An electron and a repulsive charge in a quarter ball: Temple and Lehmann bounds

In effective atomic units, H = −½∇² + 1/r acts in the 3D continuum region r < 12, 0 < φ < π/2, with ψ = 0 at r = 12 and ψ = 0 on the flat part of the boundary. Enclose E, the lowest level with the angular factor sin²θ sin 2φ. Levels are counted within that sector.

Bounds, including intermediate ones, are rounded outwards (lower ones down, upper ones up). Gaps and percentages come from the printed numbers.

If E < ρ ≤ E₂, the second level, then (H − E)(H − ρ) ≥ 0. That gives Temple's E ≥ ⟨H⟩ − variance/(ρ − ⟨H⟩) whenever ⟨H⟩ < ρ. Since 1/r ≥ 1/12, and the second level without it is at least 0.2872, E₂ ≥ 0.3705. Rounding down, take ρ = 0.37.

The angular factor is an eigenfunction of the angular Laplacian with eigenvalue −6. Put r = 12x and write the radial function as r² f(x). On 0 < x < 1,
  Hf = [−x f″ − 6f′ + 24f]/(288x).
The measure is x⁶ dx, and f needs f(1) = 0. The first three basis functions are
  f₁ = 1 − x,  Hf₁ = (5/48)/x − 1/12
  f₂ = x − x²,  Hf₂ = −(1/48)/x + 19/144 − (1/12)x
  f₃ = x² − x³,  Hf₃ = −7/144 + (1/6)x − (1/12)x²
i, j | ⟨fᵢ, fⱼ⟩ | ⟨fᵢ, Hfⱼ⟩ | ⟨Hfᵢ, Hfⱼ⟩
1, 1 | 1/252 | 1/1008 | 13/48384
1, 2 | 1/360 | 17/24192 | 59/290304
2, 2 | 1/495 | 97/181440 | 1/5670
1, 3 | 1/495 | 1/1920 | 1/6048
2, 3 | 1/660 | 239/570240 | 689/4354560
3, 3 | 1/858 | 49/142560 | 521/3421440

Alone, f₁ has ⟨H⟩ = 1/4 ≈ 0.250000 and variance 0.0052083. Subtracting 0.0052083/0.12 ≈ 0.043403 gives E ≥ 0.2065.
The 2×2 secular equation 48384ε² − 35680ε + 5885 = 0 has roots 0.24905 and 0.48839 (rounded up), so E ≤ 0.24905. Lehmann's vector, which maximizes the Temple bound, is near
  f = 3f₁ − 2f₂ = 3 − 5x + 2x²,
  Hf = (17/48)/x − 37/72 + (1/6)x,
with ⟨H⟩ = 2629/10440 ≈ 0.2518 and variance 0.002044. Subtracting 0.002044/0.1182 ≈ 0.0173 gives E ≥ 0.2345.
The 3×3 secular equation 2322432ε³ − 3649536ε² + 1689600ε − 229229 = 0 has roots 0.24559, 0.46912 and 0.85673 (rounded up), so E ≤ 0.24559. Lehmann's vector is near
  f = 11f₂ − 9f₃ = 11x − 20x² + 9x³,
  Hf = −(11/48)/x + 17/9 − (29/12)x + (3/4)x²,
with ⟨H⟩ = 123799/504000 ≈ 0.2456329 and variance 5.38454e-5. Subtracting 5.38454e-5/0.124367 ≈ 0.0004330 gives E ≥ 0.245199.

More polynomials close the gap, which is given relative to Δ = E₂ − E ≈ 0.205:
functions | Ritz upper | Temple with Ritz's vector | Lehmann lower | gap/Δ | seconds
1 | 0.251 | 0.206 | 0.206 | 0.22 | 0.002
2 | 0.250 | 0.222 | 0.234 | 0.078 | 0.003
3 | 0.24559 | 0.24490 | 0.24523 | 0.0018 | 0.003
4 | 0.24559 | 0.24482 | 0.24526 | 0.0016 | 0.009
6 | 0.2455550 | 0.2455499 | 0.2455529 | 1.0e-5 | 0.007
8 | 0.2455548318 | 0.2455548211 | 0.2455548280 | 1.9e-8 | 0.01

The lower bound that each floor gives, with three functions (the last is min Hψ/ψ for a polynomial with one node):
floor | ρ | Lehmann
potential's minimum | 0.3705 | 0.245240
local energy | 0.45 | 0.245391
At ρ = 0.37, raising the lower bound from 0.24523 to 0.2455548280 closes 90% of the 3-function gap.

Local-energy bounds on the same level with ∂ψ/∂r = −σψ at r = 12:
σ | lower | upper
0 | 0.13971 | 0.13972
0.08 | 0.15498 | 0.15499
0.8 | 0.21248 | 0.21249
∞ (ψ = 0) | 0.24555 | 0.24556